Building the Kantorovich potential of seven electrons on 8 sites of a honeycomb lattice

A finite lattice model has seven electrons, at most two per site. Along two unit vectors at 60°, the sites are A (2,0), B (2,1), C (3,1), D (3,2), E (4,2), F (1,3), G (2,3), H (0,4):

  A
   B C
      D E
   F G
  H

The screened pair energy 200 exp(−r/5)/r is rounded to w = 164, 82, 67, 45, 37, 29 at squared distances r² = 1, 3, 4, 7, 9, 12. A pair on one site has w = 330. The mean occupations are ρ = A 1.6, B 1.2, C 1, D 0.7, E 0.6, F 0.7, G 0.6, H 0.6. A plan is a mixture of configurations (lists of occupied sites) with these means, and V is the least mean repulsion of any plan. No quantum state with these occupations has less.

The pair energies are
    A   B   C   D   E   F   G   H
A 330 164  82  45  29  45  37  29
B     330 164  82  45  82  67  45
C         330 164  82  67  82  37
D             330 164  82 164  45
E                 330  45  82  29
F                     330 164 164
G                         330  82
H                             330

Given any potential u on the sites, call a configuration's repulsion minus its sum of u its net energy. If c is the lowest of the 1016 net energies, averaging gives V ≥ c + Σ u_i ρ_i. Start from the potential of ρ less the one unit of charge nearest the site (its own first), rounded: u = A 597, B 701, C 610, D 566, E 330, F 469, G 484, H 285. The lowest is AABCEGH, with c = 1727 − 597 − 597 − 701 − 610 − 330 − 484 − 285 = −1877, so V ≥ −1877 + 3790.3 = 1913.3.

If every lowest configuration has at most k electrons in a set S, but ρ(S) > k, raising u on S by δ gains δ(ρ(S) − k), until a fuller configuration ties. Each step scans many sets for an S with a large gain. It lists the configurations that are lowest, then one that ties with them soonest and its present net energy.
1. S = ABDF has ρ = 4.2 but gets 3 from AABCEGH. ABCDEFH has 4 there, at 1691 − 597 − 701 − 610 − 566 − 330 − 469 − 285 = −1867, so δ = 10. Now u = (607, 711, 610, 576, 330, 479, 484, 285), c = −1907, V ≥ 1925.3.
2. S = B has ρ = 1.2 but gets 1 from AABCEGH, ABCDEFH. ABBCEGH has 2 there, at 1871 − 607 − 711 − 711 − 610 − 330 − 484 − 285 = −1867, so δ = 40. Now u = (607, 751, 610, 576, 330, 479, 484, 285), c = −1947, V ≥ 1933.3.
3. S = ABCDF has ρ = 5.2 but gets at most 5 from AABCEGH, ABBCEGH, ABCDEFH. AABCDEF has 6 there, at 2037 − 607 − 607 − 751 − 610 − 576 − 330 − 479 = −1923, so δ = 24. Now u = (631, 775, 634, 600, 330, 503, 484, 285), c = −2067, V ≥ 1938.1.
4. S = BC has ρ = 2.2 but gets 2 from AABCDEF, AABCDFH, ABCDEFH. ABBCDGH has 3 there, at 2141 − 631 − 775 − 775 − 634 − 600 − 484 − 285 = −2043, so δ = 24. Now u = (631, 799, 658, 600, 330, 503, 484, 285), c = −2115, V ≥ 1942.9.
5. S = AG has ρ = 2.2 but gets at most 2 from AABCDEF, AABCDFH, ABBCDGH, ABBCEFG, ABBCEGH, ABCDEFH. AABCDFG has 3 there, at 2194 − 631 − 631 − 799 − 658 − 600 − 503 − 484 = −2112, so δ = 3. Now u = (634, 799, 658, 600, 330, 503, 487, 285), c = −2121, V ≥ 1943.5.
6. S = DEFGH has ρ = 3.2 but gets 3 from AABCDEF, AABCDFG, AABCDFH, AABCDGH, AABCEFG, ABBCDGH, ABBCEFG, ABBCEGH. ABCDEFH has 4 there, at 1691 − 634 − 799 − 658 − 600 − 330 − 503 − 285 = −2118, so δ = 3. Now u = (634, 799, 658, 603, 333, 506, 490, 288), c = −2130, V ≥ 1944.1.

The lowest configurations can now be mixed into ρ, and such a plan attains the bound:
probability | configuration | repulsion | sum of u
0.3 | AABCEFG | 1924 | 4054
0.2 | ABBCDGH | 2141 | 4271
0.2 | ABCDEFH | 1691 | 3821
0.1 | AABCDEF | 2037 | 4167
0.1 | AABCDFH | 1992 | 4122
0.1 | AABCDGH | 1976 | 4106
Hence V = 0.3·1924 + 0.2·2141 + 0.2·1691 + 0.1·2037 + 0.1·1992 + 0.1·1976 = 1944.1, which is 1011.76 below the mean field, ½Σ_ij w_ij ρ_i ρ_j = 2955.86. Relative to that 1011.76, the gap was 3.0% initially, 1.9% after step 1, 0.59% after step 3 and 0.059% after step 5.

Since c doesn't depend on ρ, the same u is a tangent bound for every other density:
charge moved | tangent bound | exact | an optimal plan
0.2 from B to C | 1944.1 − 0.2·141 = 1915.9 | 1935.1 | 0.3 AABCDGH + 0.2 ABCCEFG + 0.2 ABCDEFH + 0.1 AABCDEF + 0.1 AABCDFH + 0.1 AABCEFG
0.3 from F to H | 1944.1 − 0.3·218 = 1878.7 | 1880.8 | 0.3 AABCDGH + 0.2 ABBCEGH + 0.2 ABCDEFH + 0.1 AABCDEF + 0.1 AABCDFH + 0.1 AABCEGH
0.4 from B to H | 1944.1 − 0.4·511 = 1739.7 | 1781.8 | 0.3 AABCDGH + 0.3 ABCEFGH + 0.2 AACDEFH + 0.1 AABCDFH + 0.1 ABCDEFH
0.6 from D to B | 1944.1 + 0.6·196 = 2061.7 | 2147.1 | 0.2 AABBCFG + 0.2 ABBCEFH + 0.2 ABBCEGH + 0.1 AABBCEF + 0.1 AABBCGH + 0.1 AABCDFH + 0.1 AABCEFG